Extended Bose–Hubbard model on the checkerboard lattice at fixed chemical potential: moment bootstrap

Each site of the infinite checkerboard lattice (a square lattice with both diagonals in every second square) holds any number of bosons, n = b†b. A site has 4 square bonds and 2 diagonal bonds.
H = −Σ_square (b_i†b_j + h.c.) − 3 Σ_diagonal (b_i†b_j + h.c.) + (3/2) Σ_square n_i n_j + (9/2) Σ_diagonal n_i n_j + 20 Σ n_i(n_i − 1) − 21 Σ n_i.
Bound e, the lowest energy per site over all particle numbers.

Bounds and proved ranges are rounded outwards (lower ends down, upper ends up). Gaps come from the rounded bounds.

For a first lower bound, dropping (b_i − b_j)†(b_i − b_j) ≥ 0 and n_i n_j ≥ 0 from every bond leaves 20n(n − 1) − 31n on each site. For n = 0, 1, 2, … this convex function starts 0, −31, −22, 27, so e ≥ −31.

Trial states give the upper bounds −14.87 from a mean-field product with ⟨n⟩ = 0.87 and |⟨b⟩| = 0.66; −15.21 from a product of clusters of 4 sites.

The bootstrap works with the moments of a large periodic lattice's ground state, which stays a ground state when averaged over the space group, complex conjugation and the global phase. Let 1 be a neighbour of site 0 across a square bond and 2 be a neighbour across a diagonal bond, and average over the choices. Then
e = −21⟨n⟩ + 20⟨b†²b²⟩ − 4⟨b₀†b₁⟩ − 6⟨b₀†b₂⟩ + 3⟨n₀n₁⟩ + (9/2)⟨n₀n₂⟩.
Minimizing this under constraints that the ground state obeys gives a lower bound. For any operators O, the matrix ⟨O†O′⟩ is positive (positivity), and ⟨[H, O]⟩ = 0 (stationarity). As no O can lower the energy, the matrix G(O, O′) = ½⟨O†[H, O′] + O′†[H, O]⟩ is positive too (stability). For example,
G(b, b) = 21⟨n⟩ − 40⟨b†²b²⟩ + 4⟨b₀†b₁⟩ + 6⟨b₀†b₂⟩ − 6⟨n₀n₁⟩ − 9⟨n₀n₂⟩
G(b†, b†) = −21 + 74⟨n⟩ + 40⟨b†²b²⟩ − 4⟨b₀†b₁⟩ − 6⟨b₀†b₂⟩ + 6⟨n₀n₁⟩ + 9⟨n₀n₂⟩
G(n, n) = 4⟨b₀†b₁⟩ + 6⟨b₀†b₂⟩
G(b², b²) = 2⟨b†²b²⟩ − 80⟨b†³b³⟩ + 8⟨b₀†²b₀b₁⟩ + 12⟨b₀†²b₀b₂⟩ − 12⟨b₀†²b₁†b₀²b₁⟩ − 18⟨b₀†²b₂†b₀²b₂⟩
G(b†b², b†b²) = −19⟨b†²b²⟩ − 99⟨b†³b³⟩ − 40⟨b†⁴b⁴⟩ + 8⟨b₀†²b₀b₁⟩ + 12⟨b₀†²b₀b₂⟩ − 6⟨b₀†²b₁†b₀²b₁⟩ − 9⟨b₀†²b₂†b₀²b₂⟩ + 4⟨b₀†³b₀²b₁⟩ + 6⟨b₀†³b₀²b₂⟩ − 6⟨b₀†³b₁†b₀³b₁⟩ − 9⟨b₀†³b₂†b₀³b₂⟩
G(b†², b†²) = −4 + 532⟨n⟩ + 478⟨b†²b²⟩ + 80⟨b†³b³⟩ − 16⟨b₀†b₁⟩ − 24⟨b₀†b₂⟩ + 48⟨n₀n₁⟩ + 72⟨n₀n₂⟩ − 8⟨b₀†²b₀b₁⟩ − 12⟨b₀†²b₀b₂⟩ + 12⟨b₀†²b₁†b₀²b₁⟩ + 18⟨b₀†²b₂†b₀²b₂⟩
G(b, b†b²) = −19⟨b†²b²⟩ − 40⟨b†³b³⟩ + 4⟨b₀†²b₀b₁⟩ + 6⟨b₀†²b₀b₂⟩ − 6⟨b₀†²b₁†b₀²b₁⟩ − 9⟨b₀†²b₂†b₀²b₂⟩

The first rung is positivity for the operators 1, b₀², b₀³, and b, b† and n on site 0 and its 6 neighbours. Later rungs add stationarity and stability, which grow with the moments in use, and these groups of operators with their adjoints (not counting any that the first rung has):
hops (12 operators): b_i†b_j, n_j on bonds at site 0
far (32 operators): b within two steps
cubics (62 operators): b_i, n_i b_i, n_i b_j, b_i†b_j² on the hops' bonds
pairs (25 operators): b_i², b_i b_j there
quartics (37 operators): b_i†²b_i², b_i†²b_i b_j, n_i n_j there
integers: ⟨O†(n₀ − m)(n₀ − m − 1)O′⟩ is positive, for m = 0…3 and O of degree 2 or less
Each dual certificate is checked in interval arithmetic. Its residual is controlled by a priori bounds ⟨b†ᵏbᵏ⟩ ≤ 1.8, 1.4, 0.56, 0.34, … for k = 1, 2, …, which follow from G(bᵏ, bᵏ) ≥ 0.

Each row keeps the earlier constraints. Where there was a choice, the first column shows the gap that each candidate would leave, and the best was taken. Gaps to −15.21 are relative to the size of the best trial state's hopping energy, which is 4.59.
gap if added | added | moments | largest matrix | e ≥ | gap | seconds (other candidates excluded)
– | first rung | 15 | 8 | −23.51 | 181% | 0.03
– | stationarity and stability | 59 | 8 | −23.51 | 181% | 0.04
hops 52%, far 181%, cubics 38%, pairs 181%, quartics 181%, integers 171% | cubics | 162 | 38 | −16.96 | 38% | 0.1
hops 30%, far 34%, pairs 34%, quartics 32%, integers 38% | hops | 299 | 38 | −16.59 | 30% | 0.3
far 28%, pairs 28%, quartics 26%, integers 26% | quartics | 1685 | 57 | −16.40 | 26% | 9
far 22%, pairs 24%, integers 22% | far | 2708 | 57 | −16.23 | 22% | 23
pairs 19%, integers 18% | integers | 2708 | 57 | −16.04 | 18% | 21
– | pairs | 2711 | 57 | −16.04 | 18% | 24
The last rung has 146 stationarity equations. Its gap is 37% without stability, 24% without cubics, 23% without quartics, 22% without far, 22% without hops, 19% without integers and still 18% without pairs or without stationarity.

Some optimal moments of the first and last rungs follow. They are uncertified, and quantities at an optimum use their unrounded values. Extremizing a moment on the last rung, with the energy held below the best trial state's, proves a range for it. A dash marks a first-rung moment that isn't in e, or a range that wasn't calculated.
moment | first rung | last rung | proved range
⟨n⟩ | 1.00 | 0.89 | 0.75 to 1.01
⟨b†²b²⟩ | 0.00 | 0.11 | 0.04 to 0.18
⟨b₀†b₁⟩ | 1.00 | 0.46 | 0.12 to 0.58
⟨b₀†b₂⟩ | 1.000 | 0.555 | –
⟨n₀n₁⟩ | 1.000 | 0.764 | –
⟨b†³b³⟩ | – | 0.005 | –
At the last optimum, G(b, b†b²)² ≤ G(b, b) G(b†b², b†b²) reads 1.10² ≤ 8.29 × 0.989. The bounds leave open whether the density is exactly 1. In all, −16.04 ≤ e ≤ −15.21. Fitted to the last rung's moments, the operator A ≈ b₀ + 3.24n₀b₀ − 0.2 Σ_square b_j − 0.76 Σ_diagonal b_j − 0.004n₀ Σ_square b_j + 0.14n₀ Σ_diagonal b_j − 0.036 Σ_square n_j b_j − 0.13 Σ_diagonal n_j b_j has ⟨A†A⟩ = 0.0065 before rounding, against 0.89 for its first term alone, so its square is a nearly tight constraint.

With stationarity, stability, cubics, hops and quartics added, at other chemical potentials:
coefficient of Σ n | e ≥ | trial state's e | ⟨n⟩
−1 | −2.89 | −2.28 | 0.27 to 0.54
−11 | −8.44 | −7.52 | 0.51 to 0.83
−31 | −25.89 | −24.72 | 0.87 to 1.15
−41 | −36.79 | −35.55 | 1.00 to 1.35